Elementary eigenfunctions of NaLi¹³⁺ at E = −2

An electron in ℝ³ has H = −½Δ − 11/r_A − 3/r_B in atomic units, with A and B fixed R apart. In ξ = (r_A+r_B)/R and η = (r_B−r_A)/R, some eigenfunctions are an exponential times a polynomial. At which distances does that happen for axial angular momentum 2 and energy −2? Which levels are these, and what bounds follow at other R?

Bounds are rounded outwards (lower ones down, upper ones up). Slacks come from the printed bounds.

Put p = R and ψ = (x+iy)²f(ξ)g(η), with AB along z. Then 2r_Ar_B(H + 2) acts on fg as X + Y, where
X = −(ξ²−1)∂² − 6ξ∂ + p²(ξ²−1) − 14pξ and Y = −(1−η²)∂² + 6η∂ + p²(1−η²) − 8pη,
the last coefficients being R times the charges' sum 14 and difference 8. A solution needs Xf = αf and Yg = −αg. With s = ξ − 1, X acts as follows on the powers of s that multiply e^(−ps):
1 → −8p − 8ps,
s → −6 + (−4p − 6)s − 6ps²,
s² → −16s − 14s² − 4ps³,
s³ → −30s² + (4p − 24)s³ − 2ps⁴,
s⁴ → −48s³ + (8p − 36)s⁴.
So it keeps polynomials of degree 4. In w = −η − 1, −Y has the same form, and keeps those of degree 1:
1 → −2p − 2pw,
w → −6 + (2p − 6)w.

The leading minors of α minus the first tridiagonal matrix are
α + 8p,
α² + 12pα + 6α + 32p²,
α³ + 12pα² + 20α² + 32p²α + 72pα + 84α − 320p²,
α⁴ + 8pα³ + 44α³ − 16p²α² + 160pα² + 564α² − 128p³α − 1280p²α + 672pα + 2016α − 2560p³ − 7680p²,
α⁵ + 80α⁴ − 80p²α³ + 2148α³ − 4288p²α² + 22320α² + 1024p⁴α − 66048p²α + 72576α + 20480p⁴ − 276480p².
The leading minors of α minus the second tridiagonal matrix are
α + 2p,
α² + 6α − 4p².
Eliminating α, the two determinants share a root, for p ≠ 0, exactly when 25p⁴ − 2794p² + 75240 = 0. That has 2 positive roots. The zeros of f on ξ > 1 and of g on |η| < 1 then say which level it is, by Sturm's theorem, and it is named after its united-atom limit.

p ≈ 6.727, R₀ in [6.7268, 6.7269], α ≈ 10.78: f ≈ (ξ+0.83)(ξ−1.13)(ξ−1.38)(ξ−1.79)e^(−pξ) has 3 nodes and g ≈ (η+1.25)e^(pη) has no node, so this is 6dδ.
p ≈ 8.155, R₀ in [8.1553, 8.1554], α ≈ −19.58: f ≈ (ξ+0.90)(ξ+0.70)(ξ−1.15)(ξ−1.45)e^(−pξ) has 2 nodes and g ≈ (η−0.83)e^(pη) has one node, so this is 6fδ.

By the virial theorem the product RE falls along a level as R grows. So (−2)R₀/R is a lower bound at every R < R₀, and an upper bound at every R > R₀. Here it is beside enclosures from long Laguerre and Legendre series with proved tails, the slack being its distance from their nearer end:
level | R | bound | enclosure | slack/(−E)
6dδ | 6.5 | E ≥ −2.070 | [−2.008, −2.007] | 3.1%
6dδ | 7 | E ≤ −1.921 | [−1.992, −1.991] | 3.5%
6fδ | 8 | E ≥ −2.039 | [−2.006, −2.005] | 1.6%
6fδ | 8.5 | E ≤ −1.918 | [−1.990, −1.989] | 3.6%